27 free fermions in a floor plan of seven rectangles

· · A ·
B C D E
F · · ·
G · · ·

The lettered columns are 3, 2, 1 and 3 wide, and the rows, from the top, 2, 1, 1 and 2 high. Spinless fermions fill the lowest 27 levels λₙ of the continuum −∇² in their union, which has hard walls. Bound each level and the total energy. How evenly do they spread?

Bounds are rounded outwards (lower ones down, upper ones up). Gaps and percentages come from the printed bounds.

With area 20, the Li–Yau bound on the sum is 2π×27²/20 ≥ 229.0. Cutting the region into rectangles, and freeing each side that isn't entirely wall, lowers every level. A rectangle's levels are π² times the sum of (half-waves/length)² along x and y:

piece | size | hard on | levels/π²
A | 1×2 | left, right, top | 1 + (1/4)² = 17/16; 1 + (3/4)² = 25/16; too high: 1 + (5/4)² = 41/16
B | 3×1 | left, top | (1/6)² + (1/2)² = 5/18; (1/2)² + (1/2)² = 1/2; (5/6)² + (1/2)² = 17/18; (7/6)² + (1/2)² = 29/18; too high: (1/6)² + (3/2)² = 41/18
C | 2×1 | bottom, top | 0 + 1 = 1; (1/2)² + 1 = 5/4; 1 + 1 = 2; too high: (3/2)² + 1 = 13/4
D | 1×1 | bottom | 0 + (1/2)² = 1/4; 1 + (1/2)² = 5/4; too high: 0 + (3/2)² = 9/4
E | 3×1 | right, bottom, top | (1/6)² + 1 = 37/36; (1/2)² + 1 = 5/4; (5/6)² + 1 = 61/36; too high: (7/6)² + 1 = 85/36
FG | 3×3 | left, right, bottom | (1/3)² + (1/6)² = 5/36; (1/3)² + (1/2)² = 13/36; (2/3)² + (1/6)² = 17/36; (2/3)² + (1/2)² = 25/36; (1/3)² + (5/6)² = 29/36; 1 + (1/6)² = 37/36; (2/3)² + (5/6)² = 41/36; 1 + (1/2)² = 5/4; (1/3)² + (7/6)² = 53/36; 1 + (5/6)² = 61/36; (2/3)² + (7/6)² = 65/36; (4/3)² + (1/6)² = 65/36; (4/3)² + (1/2)² = 73/36; too high: (1/3)² + (3/2)² = 85/36

Hard partitions raise every level:

piece | size | levels/π²
A | 1×2 | 1 + (1/2)² = 5/4; 1 + 1 = 2; too high: 1 + (3/2)² = 13/4
BFG | 3×4 | (1/3)² + (1/4)² = 25/144; (1/3)² + (1/2)² = 13/36; (2/3)² + (1/4)² = 73/144; (1/3)² + (3/4)² = 97/144; (2/3)² + (1/2)² = 25/36; (2/3)² + (3/4)² = 145/144; 1 + (1/4)² = 17/16; (1/3)² + 1 = 10/9; 1 + (1/2)² = 5/4; (2/3)² + 1 = 13/9; 1 + (3/4)² = 25/16; (1/3)² + (5/4)² = 241/144; (4/3)² + (1/4)² = 265/144; 1 + 1 = 2; (2/3)² + (5/4)² = 289/144; (4/3)² + (1/2)² = 73/36; (4/3)² + (3/4)² = 337/144; (1/3)² + (3/2)² = 85/36; too high: 1 + (5/4)² = 41/16
CDE | 6×1 | (1/6)² + 1 = 37/36; (1/3)² + 1 = 10/9; (1/2)² + 1 = 5/4; (2/3)² + 1 = 13/9; (5/6)² + 1 = 61/36; 1 + 1 = 2; (7/6)² + 1 = 85/36; too high: (4/3)² + 1 = 25/9

Crouzeix–Raviart levels μₙ on triangles of diameter at most h give 1/λₙ ≤ 1/μₙ + (0.1893h)² (Liu). This proves λ₃₂ ≥ 26.9, which lets the Lehmann–Goerisch method turn 31 piecewise polynomial Ritz functions into lower bounds. Level by level, there are four lower bounds and two upper ones:

n | ≥ cut | ≥ enclosing 9×6 box | ≥ Liu | ≥ Lehmann | ≤ Ritz | ≤ partitioned
1 | 1.37 | 0.39 | 1.70 | 1.7036 | 1.7037 | 1.72
2 | 2.46 | 0.76 | 3.51 | 3.5303 | 3.5304 | 3.57
3 | 2.74 | 1.21 | 4.92 | 4.9514 | 4.9515 | 5.01
4 | 3.56 | 1.37 | 6.47 | 6.5268 | 6.5269 | 6.65
5 | 4.66 | 1.58 | 6.70 | 6.7445 | 6.7446 | 6.86
6 | 4.93 | 2.19 | 7.77 | 7.9446 | 7.9447 | 9.94
7 | 6.85 | 2.22 | 9.30 | 9.4095 | 9.4097 | 10.15
8 | 7.95 | 2.58 | 10.21 | 10.3204 | 10.3205 | 10.49
9 | 9.32 | 2.95 | 10.61 | 10.7286 | 10.7287 | 10.97
10 | 9.86 | 3.04 | 10.76 | 10.8685 | 10.8686 | 10.97
11 | 10.14 | 3.32 | 11.07 | 11.1950 | 11.1952 | 12.34
12 | 10.14 | 3.56 | 11.79 | 11.9447 | 11.9448 | 12.34
13 | 10.48 | 4.14 | 12.14 | 12.3055 | 12.3057 | 12.34
14 | 11.24 | 4.41 | 13.13 | 13.3081 | 13.3083 | 14.26
15 | 12.33 | 4.50 | 13.81 | 14.0041 | 14.0042 | 14.26
16 | 12.33 | 4.66 | 14.50 | 14.6976 | 14.6978 | 15.43
17 | 12.33 | 4.87 | 15.57 | 15.8131 | 15.8134 | 16.52
18 | 12.33 | 5.48 | 16.26 | 16.5091 | 16.5095 | 16.73
19 | 14.53 | 5.48 | 16.95 | 17.2315 | 17.2319 | 18.17
20 | 15.42 | 5.51 | 17.41 | 17.7454 | 17.7459 | 19.74
21 | 15.90 | 6.24 | 18.14 | 18.4707 | 18.4714 | 19.74
22 | 16.72 | 6.33 | 19.41 | 19.7384 | 19.7395 | 19.74
23 | 16.72 | 6.85 | 19.43 | 19.7835 | 19.7848 | 19.81
24 | 17.82 | 6.97 | 19.53 | 19.8794 | 19.8806 | 20.02
25 | 17.82 | 7.06 | 21.02 | 21.4603 | 21.4626 | 23.10
26 | 19.73 | 7.34 | 22.50 | 22.9773 | 22.9821 | 23.31
27 | 20.01 | 7.43 | 22.79 | 23.2781 | 23.2833 | 23.31

Below, bracketing sums the cut and partitioned columns, and the finer Liu row and the last row sum theirs. The other rows are separate runs. Rows with a polynomial degree use Lehmann–Goerisch and Ritz, on meshes that are plain or graded towards the re-entrant corners. Liu's totals are compared with the last upper bound.

method | size | total ≥ | total ≤ | gap/upper | time
bracketing | 6 and 3 pieces | 299 | 378 | 21% | –
Liu, h = 0.53 | 626 edges | 293.2 | – | 19% | 0.1 s
Liu, h = 0.13 | 10424 edges | 357.4 | – | 1.6% | 2.3 s
degree 2 | 187 functions | no bound, as Ritz value 31 is 30.86 | 388.2 | – | 10 ms
degree 3 | 445 functions | no bound, as Ritz value 31 is 27.03 | 365.4 | – | 20 ms
degree 3, graded | 769 functions | no bound, as Ritz value 31 is 26.98 | 364.8 | – | 40 ms
degree 5, graded | 3131 functions | 363.070 | 363.091 | 0.0058% | 0.4 s

A uniform gas would have 1.35 particles per unit area. The trial determinant has these densities, uncertified and rounded one by one:

   ·    · 0.98    ·
1.39 1.19 1.36 1.10
1.65    ·    ·    ·
1.48    ·    ·    ·